21 free fermions in a floor plan of nine rectangles

· A · · · ·
B C D E F G
H · · I · ·

The lettered columns are 1, 3, 1, 2, 3 and 2 wide, and the rows, from the top, 1, 1 and 1 high. Spinless fermions fill the lowest 21 levels λₙ of the continuum −∇² in their union, which has hard walls. Bound each level and the total energy. What would spin change?

Bounds are rounded outwards (lower ones down, upper ones up). Gaps and percentages come from the printed bounds.

With area 18, the Li–Yau bound on the sum is 2π×21²/18 ≥ 153.9. Cutting the region into rectangles, and freeing each side that isn't entirely wall, lowers every level. A rectangle's levels are π² times the sum of (half-waves/length)² along x and y:

piece | size | hard on | levels/π²
AC | 3×2 | bottom, top | 0 + (1/2)² = 1/4; (1/3)² + (1/2)² = 13/36; (2/3)² + (1/2)² = 25/36; 0 + 1 = 1; (1/3)² + 1 = 10/9; 1 + (1/2)² = 5/4; (2/3)² + 1 = 13/9; 1 + 1 = 2; too high: (4/3)² + (1/2)² = 73/36
BH | 1×2 | left, bottom, top | (1/2)² + (1/2)² = 1/2; (1/2)² + 1 = 5/4; too high: (1/2)² + (3/2)² = 5/2
D | 1×1 | bottom, top | 0 + 1 = 1; 1 + 1 = 2; too high: 0 + 2² = 4
EI | 2×2 | bottom, top | 0 + (1/2)² = 1/4; (1/2)² + (1/2)² = 1/2; 0 + 1 = 1; (1/2)² + 1 = 5/4; 1 + (1/2)² = 5/4; 1 + 1 = 2; too high: 0 + (3/2)² = 9/4
FG | 5×1 | right, bottom, top | (1/10)² + 1 = 101/100; (3/10)² + 1 = 109/100; (1/2)² + 1 = 5/4; (7/10)² + 1 = 149/100; (9/10)² + 1 = 181/100; too high: (11/10)² + 1 = 221/100

Hard partitions raise every level:

piece | size | levels/π²
AC | 3×2 | (1/3)² + (1/2)² = 13/36; (2/3)² + (1/2)² = 25/36; (1/3)² + 1 = 10/9; 1 + (1/2)² = 5/4; (2/3)² + 1 = 13/9; 1 + 1 = 2; (4/3)² + (1/2)² = 73/36; (1/3)² + (3/2)² = 85/36; too high: (2/3)² + (3/2)² = 97/36
BH | 1×2 | 1 + (1/2)² = 5/4; 1 + 1 = 2; too high: 1 + (3/2)² = 13/4
D | 1×1 | 1 + 1 = 2; too high: 1 + 2² = 5
EI | 2×2 | (1/2)² + (1/2)² = 1/2; (1/2)² + 1 = 5/4; 1 + (1/2)² = 5/4; 1 + 1 = 2; too high: (1/2)² + (3/2)² = 5/2
FG | 5×1 | (1/5)² + 1 = 26/25; (2/5)² + 1 = 29/25; (3/5)² + 1 = 34/25; (4/5)² + 1 = 41/25; 1 + 1 = 2; (6/5)² + 1 = 61/25; too high: (7/5)² + 1 = 74/25

Crouzeix–Raviart levels μₙ on triangles of diameter at most h give 1/λₙ ≤ 1/μₙ + (0.1893h)² (Liu). This proves λ₂₈ ≥ 27.9, which lets the Lehmann–Goerisch method turn 27 piecewise polynomial Ritz functions into lower bounds. Level by level, there are four lower bounds and two upper ones:

n | ≥ cut | ≥ enclosing 12×3 box | ≥ Liu | ≥ Lehmann | ≤ Ritz | ≤ partitioned
1 | 2.46 | 1.16 | 3.41 | 3.4338 | 3.4339 | 3.57
2 | 2.46 | 1.37 | 4.45 | 4.4989 | 4.4990 | 4.94
3 | 3.56 | 1.71 | 6.12 | 6.2007 | 6.2009 | 6.86
4 | 4.93 | 2.19 | 8.94 | 9.1113 | 9.1115 | 10.27
5 | 4.93 | 2.81 | 9.29 | 9.4636 | 9.4638 | 10.97
6 | 6.85 | 3.56 | 10.10 | 10.2228 | 10.2230 | 11.45
7 | 9.86 | 4.45 | 10.49 | 10.6348 | 10.6350 | 12.34
8 | 9.86 | 4.45 | 10.87 | 11.0002 | 11.0003 | 12.34
9 | 9.86 | 4.66 | 11.24 | 11.3949 | 11.3951 | 12.34
10 | 9.96 | 5.00 | 11.51 | 11.6596 | 11.6597 | 12.34
11 | 10.75 | 5.48 | 12.86 | 13.0398 | 13.0399 | 13.43
12 | 10.96 | 5.48 | 13.02 | 13.1906 | 13.1908 | 14.26
13 | 12.33 | 6.09 | 14.16 | 14.3694 | 14.3696 | 16.19
14 | 12.33 | 6.64 | 15.03 | 15.2354 | 15.2359 | 19.74
15 | 12.33 | 6.85 | 16.32 | 16.6181 | 16.6184 | 19.74
16 | 12.33 | 7.74 | 16.82 | 17.1158 | 17.1166 | 19.74
17 | 12.33 | 7.95 | 17.25 | 17.5395 | 17.5407 | 19.74
18 | 14.25 | 8.77 | 19.35 | 19.7380 | 19.7398 | 19.74
19 | 14.70 | 9.38 | 19.40 | 19.7462 | 19.7472 | 20.02
20 | 17.86 | 9.93 | 20.38 | 20.8147 | 20.8189 | 23.31
21 | 19.73 | 9.93 | 22.65 | 23.1650 | 23.1681 | 24.09

Below, bracketing sums the cut and partitioned columns, and the finer Liu row and the last row sum theirs. The other rows are separate runs. Rows with a polynomial degree use Lehmann–Goerisch and Ritz, on meshes that are plain or graded towards the re-entrant corners. Liu's totals are compared with the last upper bound.

method | size | total ≥ | total ≤ | gap/upper | time
bracketing | 5 and 5 pieces | 214 | 308 | 31% | –
Liu, h = 0.56 | 468 edges | 222.3 | – | 20% | 0.1 s
Liu, h = 0.14 | 7920 edges | 273.6 | – | 1.7% | 1.9 s
degree 2 | 133 functions | no bound, as Ritz value 27 is 35.27 | 305.1 | – | 10 ms
degree 3 | 325 functions | no bound, as Ritz value 27 is 28.35 | 280.6 | – | 20 ms
degree 3, graded | 853 functions | no bound, as Ritz value 27 is 28.02 | 279.5 | – | 40 ms
degree 5, graded | 3961 functions | 278.193 | 278.209 | 0.0058% | 0.5 s

With spin ½, the 21 particles can share orbitals.

up, down | lower | upper | share of the polarized energy
20, 1 | 258.46 | 258.48 | 93%
19, 2 | 242.14 | 242.16 | 87%
18, 3 | 228.60 | 228.61 | 82%
17, 4 | 217.97 | 217.98 | 78%
16, 5 | 209.89 | 209.91 | 75%
15, 6 | 203.00 | 203.01 | 73%
14, 7 | 197.02 | 197.03 | 71%
13, 8 | 192.78 | 192.79 | 69%
12, 9 | 189.81 | 189.82 | 68%
11, 10 | 188.28 | 188.29 | 68%